Sums of squares for the gap of a 5-state chain with a matrix-product ground state

On an infinite chain with the states |0⟩, |1⟩, |2⟩, |3⟩, |4⟩, Ω has amplitudes ⋯A(s₁)A(s₂)⋯, where
A(0) = [[0,1,1], [0,0,0], [−1,0,0]]
A(1) = [[1,0,0], [0,1,−1], [0,1,−1]]
A(2) = [[1,0,0], [0,−1,0], [0,−1,0]]
A(3) = [[0,1,−1], [−1,0,0], [−1,0,0]]
A(4) = [[1,0,0], [0,−1,−1], [0,1,−1]]
In H = Σhᵢ, each h projects 2 adjacent sites on the kernel of their density matrix in Ω. Bound the bulk gap Δ.

All bounds are rounded outwards (lower ones down, upper ones up). The percentage width comes from the printed bounds.

The entries of A(s₁)A(s₂) give the 2-site states that occur in Ω:
(1,1): −|00⟩ − 2|03⟩ + |11⟩ + |12⟩ + |14⟩ + |21⟩ + |22⟩ + |24⟩ + |30⟩ + |41⟩ + |42⟩ + |44⟩
(1,2): 2|01⟩ − 2|02⟩ + |10⟩ + |13⟩ + |20⟩ + |23⟩ − 2|34⟩ + |40⟩ + |43⟩
(1,3): −2|01⟩ − 2|04⟩ + |10⟩ − |13⟩ + |20⟩ − |23⟩ + |40⟩ − |43⟩
(2,1): |10⟩ + |23⟩ − |31⟩ − |32⟩ − |34⟩ + |40⟩ + 2|43⟩
(2,2): −2|14⟩ − |21⟩ + |22⟩ + |24⟩ − |30⟩ − |33⟩ − 2|41⟩ + 2|42⟩
(2,3): |21⟩ + |24⟩ − |30⟩ + |33⟩ + 2|41⟩ + 2|44⟩
(3,1): −|01⟩ − |02⟩ − |04⟩ + |10⟩ + |23⟩ − |31⟩ − |32⟩ − |34⟩ + |40⟩
(3,2): −|00⟩ − |03⟩ − 2|14⟩ − |21⟩ + |22⟩ + |24⟩ − |30⟩ − |33⟩ − 2|44⟩
(3,3): −|00⟩ + |03⟩ + |21⟩ + |24⟩ − |30⟩ + |33⟩
They span 9 of 25 dimensions. Products of length 2 span all 3×3 matrices and 3 sites have exactly 9 zero-energy states. So on any longer stretch those differ only by their end indices, and Ω is the infinite chain's only one. The range of h, split into the parts P that it does not mix, is the orthogonal complement, spanned by these vectors:
P₁: |11⟩ − |12⟩; |12⟩ − |21⟩ + |33⟩; |14⟩ − |30⟩ − |33⟩; |12⟩ − |14⟩ + |21⟩ − |24⟩; |00⟩ − |03⟩ + |24⟩ + |33⟩ − |41⟩ − |42⟩; |00⟩ + |03⟩ + |11⟩ + |12⟩ + |41⟩ + |42⟩ − |44⟩; |11⟩ − 2|22⟩ + |24⟩ − |33⟩; |00⟩ − |03⟩ − |11⟩ + |14⟩ − |30⟩ + |33⟩ + |42⟩ − |44⟩
P₂: |10⟩ − |40⟩; |31⟩ − |32⟩; |10⟩ + |13⟩ + |34⟩; |10⟩ − |20⟩ + |31⟩; |13⟩ − |23⟩ − |31⟩; |01⟩ − |04⟩ − |13⟩ − |20⟩; |01⟩ + |02⟩ + |10⟩ − |31⟩ − |43⟩; |02⟩ − |04⟩ − |10⟩ + |13⟩ − |34⟩

The transfer map E(X) = ΣA(s)XA(s)ᵀ is [[3,2,0,0,2], [1,3,0,0,2], [1,1,0,−2,2], [1,1,−2,0,2], [2,3,−2,−2,2]] on X₁₁,X₂₂,X₂₃,X₃₂,X₃₃ and [[−1,−2,−1,1], [1,−2,−2,0], [−1,1,−1,−2], [−2,0,1,−2]] on X₁₂,X₁₃,X₂₁,X₃₁. From (x + 3)(x + 1)(x − 2)(x − 6)(x² + 2x + 9)(x³ + x − 6) = 0 its top eigenvalue is λ = 6, with left eigenvector L = [[4,0,0], [0,6,−1], [0,−1,4]] and right R = [[10,0,0], [0,8,4], [0,4,7]]. The next in modulus is 3.00e^(±0.61πi), so the correlation length is 1.44.

One site has density matrix [[66,0,0,17,0], [0,48,4,0,28], [0,4,52,0,44], [17,0,0,54,0], [0,28,44,0,104]]/324. A single mode Σₓe^(ikx)(Oₓ − ⟨O⟩)Ω is orthogonal to Ω, so Δ is at most its energy f/S, where f and S are the Fourier sums over all x of ⟨O₀†HOₓ⟩ and of the connected Cₓ = ⟨O₀†Oₓ⟩. Cₓ and S come from unrounded values. The 9 best distinct bounds from the |s⟩⟨t|, with k the best multiple of π/2 or π/3 for each O:
O | ⟨O⟩ | C₀, C₁, C₂ | f | k | S | Δ ≤
|0⟩⟨2| | 0 | 13/81, −2/81, 53/5832 | 0.17033 + 0.0024899 cos k | π | 0.25009 | 0.672
|1⟩⟨3| | 0 | 1/6, 0, −17/972 | 0.184 + 0.0137 cos k | π/2 | 359/1746 | 0.895
|2⟩⟨3| | 0 | 1/6, −5/243, 2/243 | 0.19385 + 0.00055042 cos k | π | 0.23550 | 0.821
|3⟩⟨1| | 0 | 4/27, 0, −17/972 | 0.1644 + 0.01472 cos k | π/2 | 490/2619 | 0.879
|3⟩⟨2| | 0 | 13/81, −5/243, 2/243 | 0.1846 + 0.003456 cos k | π | 613/2673 | 0.790
|4⟩⟨0| | 0 | 11/54, −59/1944, −13/3888 | 0.17152 + 0.014856 cos k | π | 103/405 | 0.617
|4⟩⟨1| | 7/81 | 923/6561, 0.0234, 23/6561 | 0.1406 − 0.01143 cos k | 0 | 0.1990 | 0.650
|4⟩⟨2| | 11/81 | 932/6561, 149/6561, 13/52488 | 0.127 − 0.0126 cos k | 0 | 0.195 | 0.587
|4⟩⟨3| | 0 | 1/6, −11/324, 25/5832 | 0.159 + 0.00960 cos k | π | 581/2430 | 0.625
Optimizing a plane wave of one tensor B that replaces the A's on 1, 2, 3 sites (36, 180, 900 parameters, 6 s) gives Δ ≤ 0.147, 0.126, 0.123 at k = π.

Lower bounds. Let εₘ be the least nonzero level of m consecutive terms with open ends. Terms more than 1 apart commute, so their products are ≥ 0, and ‖h‖ ≤ 1. Squaring the block and adding its translates, as Knabe did, then gives Δ ≥ (mεₘ − 1)/(m − 1), which no length below makes positive. More flexibly, a semidefinite program makes Σᵢⱼhᵢhⱼ/(m − |i − j|) − γΣhᵢ/m + Y⊗1 − 1⊗Y ≥ 0 on the block, where Y acts on the excited states of m − 1 terms, within each class of strings that they connect. Over all translates Y cancels and only distant products are missing, so H² ≥ γH and Δ ≥ γ.
m | largest matrix | εₘ ≥ | unknowns in Y | γ | seconds
2 | 63 | 0.1318 | 72 | fails (≈ −0.39) | 0.1
3 | 313 | 0.1081 | 3422 | 0.0514 | 15

What mattered at m = 3. Each version of that inequality is limited by a worst block state (uncertified), whose products at distance 0, 1, … add up to about the best γ, in units of its energy. With Y = 0 it has 23, 53, 24% of its energy on successive terms, whereas Y forces equal shares.
version | % of its energy in the leading parts of h | products by distance | γ
Y = 0 | P₁: 56, P₂: 44 | 1.000, −1.352, 0.061 | none
no products beyond distance 1 | P₂: 53, P₁: 47 | 1.000, −1.167 | none
full | P₂: 53, P₁: 47 | 1.0000, −1.0348, 0.0862 | 0.0514
The best trial state puts 39, 61% of its energy in P₁, P₂.

So 0.0514 ≤ Δ ≤ 0.123, a width of 58% of the upper bound. A ring of 6 sites has gap 0.117 (uncertified).